3-state Potts model on the fcc lattice of corners and face centres, with J₁, J₁′, J₂, J₂′ and J₂″

The infinite fcc lattice of corners and face centres consists of the integer points (x, y, z) with no odd coordinate (type A) or two (type B), with metric R² = x² + y² + z². Each site has one of 3 colours s, and H = Σ J δ(sᵢ, sⱼ), counting each pair once, with couplings labelled by symmetry class.

class | R² | example | pairs per site
1 | 2 | (0,0,0) to (1,1,0), A–B | 3
1′ | 2 | (1,1,0) to (1,0,1), B–B | 3
2 | 4 | (−1,1,0) to (1,1,0), B–B, ends share 2 class-1 neighbours | 3/2
2′ | 4 | (0,0,0) to (2,0,0), A–A | 3/4
2″ | 4 | (0,1,1) to (2,1,1), B–B, ends share no class-1 neighbours | 3/4

Bound the ground-state energy per site, E₀, for (J₁, J₁′, J₂, J₂′, J₂″) = (−12, 3, −9, 8, 5), (5, 3, −1, 3, 3) and (6, 1, 5, 6, 2).

With spatial averages P = ⟨δ(sᵢ, sⱼ)⟩, the energy per site is E = 3J₁P₁ + 3J₁′P₁′ + (3/2)J₂P₂ + (3/4)J₂′P₂′ + (3/4)J₂″P₂″. An inequality that holds in every state of a small cluster can be averaged over all the cluster's symmetry images. That makes it a linear constraint on these moments in any configuration, periodic or not. Below, a, b, c, … are the values on a cluster's sites, in order, and brackets give the classes of their pairs. Each step adds a constraint that the last optimum violates, and minimizes E again. The steps were picked from a wider search, with the final certificate known.

For (−12, 3, −9, 8, 5), E = −36P₁ + 9P₁′ − (27/2)P₂ + 6P₂′ + (15/4)P₂″. Term by term, E ≥ −99/2 at the moments (P₁, P₁′, P₂, P₂′, P₂″) = (1, 0, 1, 0, 0).
On the equilateral triangle a (0,0,0), b (1,1,0), c (1,0,1) [ab, ac in class 1; bc in 1′], weights −1, 1, 1 give ⟨Σ N²⟩ = 3 − 4P₁ + 2P₁′ ≥ 1, or L₁ = 1 − 2P₁ + P₁′ ≥ 0. Here N is the total weight of the sites of one colour, and 3 integers with a given sum have the least Σ N² when as equal as possible. It was −1 at the last optimum; now linear programming gives E ≥ −81/2 at (1, 1, 1, 0, 0).
On the right triangle a (0,0,0), b (2,0,0), c (1,1,0) [ac, bc in 1; ab in 2′], weights 1, 1, −1 give ⟨Σ N²⟩ = 3 − 4P₁ + 2P₂′ ≥ 1, or L₂ = 1 − 2P₁ + P₂′ ≥ 0. It was −1; now E ≥ −69/2 at (1, 1, 1, 1, 0).
On (1,1,0), (0,1,1), (2,1,1) [ab, ac in 1′; bc in 2″], weights −1, 1, 1 give ⟨Σ N²⟩ = 3 − 4P₁′ + 2P₂″ ≥ 1, or L₃ = 1 − 2P₁′ + P₂″ ≥ 0. It was −1; now E ≥ −33 at (3/4, 1/2, 1, 1/2, 0).
The certificate is E + 33 = 12L₁ + 6L₂ + (3/2)L₃ + (27/2)(1 − P₂) + (9/4)P₂″, in which no term is negative. From above, a search of periodic cells suggests colour 1 at (0,0,0), (2,0,0), (1,1,0), (3,1,0), (0,2,0), (1,3,0), (3,3,0), (1,0,1), (3,0,1), (0,1,1), (0,3,1), (0,0,2), (1,0,3), (3,0,3), (0,1,3), (0,3,3); otherwise colour 2, with periods (4,0,0), (0,4,0), (0,0,4) (32-site cell). Per cell 72 of 96, 48 of 96, 48 of 48, 12 of 24 and 0 of 24 pairs are alike, which matches the optimum, so E₀ = −33.
Relative to the ordering energy (a uniformly random configuration’s energy minus this one’s), −41/4 + 33 = 91/4, the gap went 73%, 33%, 6.6%, 0, and dropping one constraint reopens it to 46% (L₁), 16% (L₂) or 6.6% (L₃). For general couplings the multipliers are (−6J₁ − 3J₂′)/4 on L₁, 3J₂′/4 on L₂, (−6J₁ − 12J₁′ − 3J₂′)/8 on L₃, −3J₂/2 on (1 − P₂) and (6J₁ + 12J₁′ + 3J₂′ + 6J₂″)/8 on P₂″. Varying J₂ alone, the proof holds for J₂ ≤ 0.

For (5, 3, −1, 3, 3), E = 15P₁ + 9P₁′ − (3/2)P₂ + (9/4)P₂′ + (9/4)P₂″. With L₁ to L₃, E ≥ −3/2 at (0, 0, 1, 0, 0).
On the regular tetrahedron a (0,0,0), b (1,1,0), c (1,0,1), d (0,1,1) [ab, ac, ad in 1; bc, bd, cd in 1′], unit weights give ⟨Σ N²⟩ = 4 + 6P₁ + 6P₁′ ≥ 4+1+1, or L₄ = −1 + 3P₁ + 3P₁′ ≥ 0. It was −1; now E ≥ 3/2 at (0, 1/3, 1, 0, 0).
On the tetrahedron a (0,0,0), b (2,0,0), c (1,1,0), d (1,0,1) [ac, ad, bc, bd in 1; cd in 1′; ab in 2′], unit weights give ⟨Σ N²⟩ = 4 + 8P₁ + 2P₁′ + 2P₂′ ≥ 4+1+1, or L₅ = −1 + 4P₁ + P₁′ + P₂′ ≥ 0. It was −2/3; now E ≥ 17/6 at (2/9, 1/9, 1, 0, 0).
On the square a (1,0,1), b (0,1,1), c (2,1,1), d (1,2,1) [ab, ac, bd, cd in 1′; ad, bc in 2″], unit weights give ⟨Σ N²⟩ = 4 + 8P₁′ + 4P₂″ ≥ 4+1+1, or L₆ = −1 + 4P₁′ + 2P₂″ ≥ 0. It was −5/9; now E ≥ 47/16 at (1/12, 1/4, 1, 5/12, 0).
The certificate is E − 47/16 = 2L₄ + (9/4)L₅ + (3/16)L₆ + (3/2)(1 − P₂) + (15/8)P₂″. Take colour 1 at (0,0,0), (0,2,0), (2,1,1), (2,3,1), (1,1,2), (3,1,2), (1,3,2), (3,3,2), (2,1,3), (2,3,3); colour 2 at (1,1,0), (3,1,0), (1,3,0), (3,3,0), (1,0,1), (3,0,1), (0,0,2), (0,2,2), (2,2,2), (1,0,3), (3,0,3); otherwise colour 3, with periods (4,0,0), (0,4,0), (0,0,4) (32-site cell). Per cell 8 of 96, 24 of 96, 48 of 48, 10 of 24 and 0 of 24 pairs are alike, which matches the optimum, so E₀ = 47/16.
Relative to the ordering energy, 9 − 47/16 = 97/16, the gap went 73%, 24%, 1.7%, 0, and dropping one constraint reopens it to 18% (L₄), 24% (L₅) or 1.7% (L₆). In this structure (2,2,0) and (0,0,2) and their periodic copies can each change at no cost, and no two share a term, so the residual entropy is at least (1/16) ln 3 per site.

For (6, 1, 5, 6, 2), E = 18P₁ + 3P₁′ + (15/2)P₂ + (9/2)P₂′ + (3/2)P₂″. With L₁ to L₆, E ≥ 15/4 at (0, 1/2, 0, 1/2, 0).
On the square a (1,−1,0), b (0,0,0), c (2,0,0), d (1,1,0) [ab, ac, bd, cd in 1; ad in 2; bc in 2′], unit weights give ⟨Σ N²⟩ = 4 + 8P₁ + 2P₂ + 2P₂′ ≥ 4+1+1, or L₇ = −1 + 4P₁ + P₂ + P₂′ ≥ 0. It was −1/2; now E ≥ 21/4 at (1/12, 1/4, 0, 2/3, 0).
The certificate is E − 21/4 = (3/4)L₆ + (9/2)L₇ + 3P₂. Take colour 1 where 4x + 3y + 2z ≡ 0, 1, 3, 10 mod 12; colour 2 for 2, 4, 5, 7; otherwise colour 3 (24-site cell). Per cell 18 of 72, 18 of 72, 0 of 36, 0 of 18 and 0 of 18 pairs are alike, and the moments are (1/4, 1/4, 0, 0, 0), so E₀ = 21/4.
Relative to the ordering energy, 23/2 − 21/4 = 25/4, the gap went 24%, 0, and dropping one constraint reopens it to 8.0% (L₆) or 24% (L₇). The simpler choice of colour 1 at (0,0,0), (0,0,2); colour 2 at (1,0,1), (0,1,1), (1,1,2); otherwise colour 3, with periods (2,2,0), (2,0,2), (0,2,2) (8-site cell) has moments (0, 1/2, 0, 1, 0), so the certificate's nonzero term is L₆ = 1, and it lies (3/4)·1 = 3/4 above the lower bound.

The searches whose results were kept took 0.4 s.